The anatomy of a DQG certificate for singlet FVO, (8e, 8o)

The model geometry, chosen for the singlet, is Cs, with these bond lengths in Å: V–O 1.57; V–F 1.75. Angle: F–V–O 117°. H is the Coulomb Hamiltonian of 8 electrons in the 8 natural orbitals of a ¹A″ CASSCF/cc-pVDZ solution, with 16 inner orbitals (13 a′, 3 a″) kept full. This finite model is defined by its integrals in double precision, and its lower bounds say nothing about the continuum.

Orbitals (Cs labels; main atomic weights):
1 (a′): π(V–O); O 2p 80%, V 3d 18%
2 (a″): π(V–O); O 2p 79%, V 3d 20%
3 (a′): σ(V–O); O 2p 73%, V 3d 26%
4 (a′), 5 (a″): V 3d
6 (a′): σ*(V–O); V 3d 56%, O 2p 21%, non-valence 16%
7 (a″): π*(V–O); V 3d 62%, O 2p 18%, non-valence 19%
8 (a′): π*(V–O); V 3d 60%, O 2p 17%, non-valence 21%

The determinant Φ with occupations |22202000⟩ lies at −1117.1710 hartree. E is H's lowest singlet eigenvalue, in millihartree (mEh) from there, and −E will be called the correlation energy. Which spin and symmetry blocks of the D, Q and G conditions carry the lower bound, and which squares hold its slack?

Energy bounds are rounded outwards (lower ones down, upper ones up). The gaps and percentages that follow come from the printed numbers, except the channels' shares in Φ and Ψ, which are rounded to add up to 100%.

⟨H⟩ is linear in the one- and two-electron density matrices (the moments), so its minimum under conditions that every state obeys is a lower bound, here certified in interval arithmetic. The minimizing moments are called the optimum. With annihilators a, occupations n = a†a and their total N, ⟨B†B⟩ ≥ 0 for any linear combination B of monomials aa (D), a†a† (Q) or a†a (G). The moments are spin-invariant, and obey the sum rules ⟨X(N − 8)⟩ = ⟨XS_z⟩ = 0 for X = 1 or a†a. So the 8 electrons form 10 singlet and 18 triplet pairs, as do the 8 holes. The singlet operators are P(p,q) = (a_p↑a_q↓ + a_q↑a_p↓)/√2, P(p,p) = a_p↑a_p↓ and C(p,q) = (a†_p↑a_q↑ + a†_p↓a_q↓)/√2, and the triplets are represented by R(p,q) = a_p↑a_q↑ and M(p,q) = a†_p↑a_q↓. Each condition thus splits into a singlet and a triplet channel, which are matrices with a row for each operator.

Full CI (864 ¹A″ functions) gives a state Ψ with the leading weights |22211000⟩ 0.922, |21111110⟩ 0.015, |12111101⟩ 0.014, |11211011⟩ 0.013, |22011200⟩ 0.0099, |20211020⟩ 0.0090 and occupations 1.949, 1.946, 1.942, 1.001, 1.000, 0.058, 0.054, 0.050. By symmetry Φ has no weight in it, so the correlation energy here includes a change of configuration. Another singlet lies at most about 0.49 mEh higher, so an optimum may resemble a mixture of states more than Ψ. Ψ proves E ≤ −173.22 and is numerically exact, so a lower bound's gap to that is its own slack. DQG gives E ≥ −184.38 in 0.6 s, a gap of 11.16 mEh, or 6.4% of the correlation energy.

The multipliers found write H − L = Σ w B†B, with L the bound and w ≥ 0 in mEh, up to the sum rules and the spin average. So in Φ the squares add up to −L = 184.38 mEh. These are the largest, with the leading terms of each normalized B (all such details are uncertified).
block | terms of B that annihilate Φ | its other terms | w | ⟨B†B⟩ in Φ | product
G singlet A′ | 0.49 C(3,6) + 0.43 C(1,8) − 0.43 C(2,7) + … | 0.36 C(5,5) + 0.17 C(6,3) − 0.16 C(7,2) + 0.16 C(8,1) − 0.13 C(1,1) + … | 1792 | 0.078 | 140
D singlet A′ | 0.61 P(6,6) + 0.46 P(8,8) + 0.43 P(7,7) + … | 0.21 P(5,5) + 0.09 P(3,3) + 0.07 P(1,1) + 0.07 P(2,2) + … | 163 | 0.061 | 9.94
G triplet A′ | 0.59 M(3,6) + 0.53 M(1,8) − 0.53 M(2,7) + … | −0.09 M(6,3) + 0.08 M(7,2) − 0.08 M(8,1) + 0.02 M(4,3) + … | 470 | 0.020 | 9.40
Q singlet A′ | 0.60 P†(1,1) + 0.57 P†(3,3) + 0.52 P†(2,2) + … | 0.09 P†(6,6) + 0.09 P†(8,8) + 0.08 P†(7,7) + 0.03 P†(4,4) − 0.02 P†(4,6) + … | 239 | 0.024 | 5.74
That is 90% of the sum.

In Ψ they add up to the gap, and the bound would be exact if every B annihilated Ψ. These are the largest there.
block | terms of B that annihilate Φ | its other terms | w | ⟨B†B⟩ in Ψ | product
G singlet A′ | 0.49 C(3,6) + 0.43 C(1,8) − 0.43 C(2,7) + … | 0.36 C(5,5) + 0.17 C(6,3) − 0.16 C(7,2) + 0.16 C(8,1) − 0.13 C(1,1) + … | 1792 | 0.0015 | 2.69
G singlet A′ | 0.42 C(1,8) + 0.35 C(8,8) − 0.34 C(4,4) + … | −0.36 C(5,5) + 0.34 C(1,1) + 0.07 C(6,3) + 0.07 C(8,1) − 0.07 C(7,2) + … | 81.7 | 0.0074 | 0.605
G singlet A″ | 0.52 C(2,8) − 0.41 C(7,8) + 0.30 C(2,1) + … | 0.03 C(4,2) − 0.02 C(6,5) + 0.02 C(8,2) + 0.01 C(7,1) + … | 63.9 | 0.0067 | 0.428
G singlet A″ | 0.51 C(3,7) − 0.44 C(2,6) − 0.37 C(6,7) + … | −0.02 C(6,5) − 0.02 C(8,5) + 0.02 C(6,2) − 0.01 C(7,3) + … | 278 | 0.0015 | 0.417
That is 37% of the sum.

Each channel's share of those two sums, over all its squares before rounding, and the bound without it:
channel | rows | in Φ | in Ψ | E ≥ without it | factor on the gap
D singlet | 36 | 6% | 5% | −200.4 | ×2.44
D triplet | 28 | < 1% | 4% | −187.62 | ×1.29
Q singlet | 36 | 6% | 8% | −190.02 | ×1.51
Q triplet | 28 | 1% | 3% | −185.34 | ×1.09
G singlet | 64 | 79% | 70% | −1500 | ×119
G triplet | 64 | 8% | 10% | −192.26 | ×1.71

Without the G singlet, the optimum violates G, for example on orbitals 7, 8 [π*(V–O)]. Take B₁ = a†₇↑a₈↑ and B₂ = a†₇↓a₈↓.
rounded mean of | Ψ | optimum
B₁†B₁ = (1−n₇↑)n₈↑ = n₈↑ − n₇↑n₈↑ | 0.021 | −0.044
B₂†B₂ = (1−n₇↓)n₈↓ = n₈↓ − n₇↓n₈↓ | 0.021 | −0.044
B₁†B₂ = a†₈↑a₇↑a†₇↓a₈↓ = −a†₇↓a†₈↑a₈↓a₇↑ | 0.002 | −0.171
The last column's −0.044 for B₁ is already impossible, and the cross term makes it worse. For B = B₁ + B₂, ⟨B†B⟩ = −0.044 − 0.044 − 2×0.171 = −0.430, against 0.046 in Ψ.

Without the D singlet, the optimum violates D, for example on orbitals 5 [V 3d] and 6 [σ*(V–O)]. Take B₁ = a₅↓a₅↑ and B₂ = a₆↓a₆↑.
rounded mean of | Ψ | optimum
B₁†B₁ = n₅↑n₅↓ | 0.001 | 0.043
B₂†B₂ = n₆↑n₆↓ | 0.012 | 0.017
B₁†B₂ = a†₅↑a†₅↓a₆↓a₆↑ | 0.000 | −0.108
In the last column the cross term's size exceeds the Cauchy–Schwarz limit √(0.043×0.017) = 0.027. For B = B₁ + B₂, ⟨B†B⟩ = 0.043 + 0.017 − 2×0.108 = −0.156, against 0.013 in Ψ.

Without the G triplet, the optimum violates G, for example on orbitals 4, 5 [V 3d]. Take B₁ = a†₅↑a₅↓ and B₂ = a†₄↑a₄↓.
rounded mean of | Ψ | optimum
B₁†B₁ = (1−n₅↑)n₅↓ = n₅↓ − n₅↑n₅↓ | 0.499 | 0.447
B₂†B₂ = (1−n₄↑)n₄↓ = n₄↓ − n₄↑n₄↓ | 0.499 | 0.438
B₁†B₂ = a†₅↓a₅↑a†₄↑a₄↓ = a†₄↑a†₅↓a₅↑a₄↓ | −0.499 | −0.465
In the last column the cross term's size exceeds the Cauchy–Schwarz limit √(0.447×0.438) = 0.442. For B = B₁ + B₂, ⟨B†B⟩ = 0.447 + 0.438 − 2×0.465 = −0.045, against 0.000 in Ψ.

Without the Q singlet, the optimum violates Q, for example on orbitals 3 [σ(V–O)] and 4 [V 3d]. Take B₁ = a†₄↑a†₄↓ and B₂ = a†₃↑a†₃↓.
rounded mean of | Ψ | optimum
B₁†B₁ = (1−n₄↑)(1−n₄↓) = 1 − n₄↑ − n₄↓ + n₄↑n₄↓ | 0.001 | 0.070
B₂†B₂ = (1−n₃↑)(1−n₃↓) = 1 − n₃↑ − n₃↓ + n₃↑n₃↓ | 0.013 | 0.013
B₁†B₂ = a₄↓a₄↑a†₃↑a†₃↓ = a†₃↑a†₃↓a₄↓a₄↑ | 0.000 | −0.074
In the last column the cross term's size exceeds the Cauchy–Schwarz limit √(0.070×0.013) = 0.030. For B = B₁ + B₂, ⟨B†B⟩ = 0.070 + 0.013 − 2×0.074 = −0.065, against 0.014 in Ψ.

Without the D triplet, the optimum violates D, for example on orbitals 4, 5 [V 3d] and 7, 8 [π*(V–O)]. Take B₁ = a₈↑a₇↑ and B₂ = a₅↑a₄↑.
rounded mean of | Ψ | optimum
B₁†B₁ = n₇↑n₈↑ | 0.004 | 0.012
B₂†B₂ = n₄↑n₅↑ | 0.001 | 0.004
B₁†B₂ = a†₇↑a†₈↑a₅↑a₄↑ | 0.000 | 0.046
In the last column the cross term's size exceeds the Cauchy–Schwarz limit √(0.012×0.004) = 0.007. For B = B₁ − B₂, ⟨B†B⟩ = 0.012 + 0.004 − 2×0.046 = −0.076, against 0.005 in Ψ.

Dropping a single symmetry block of G gives these lower bounds, and factors on the gap.
symmetry | rows | singlet | triplet
A′ | 34 | −1445 (×114) | −189.92 (×1.50)
A″ | 30 | −193.6 (×1.83) | −187.12 (×1.25)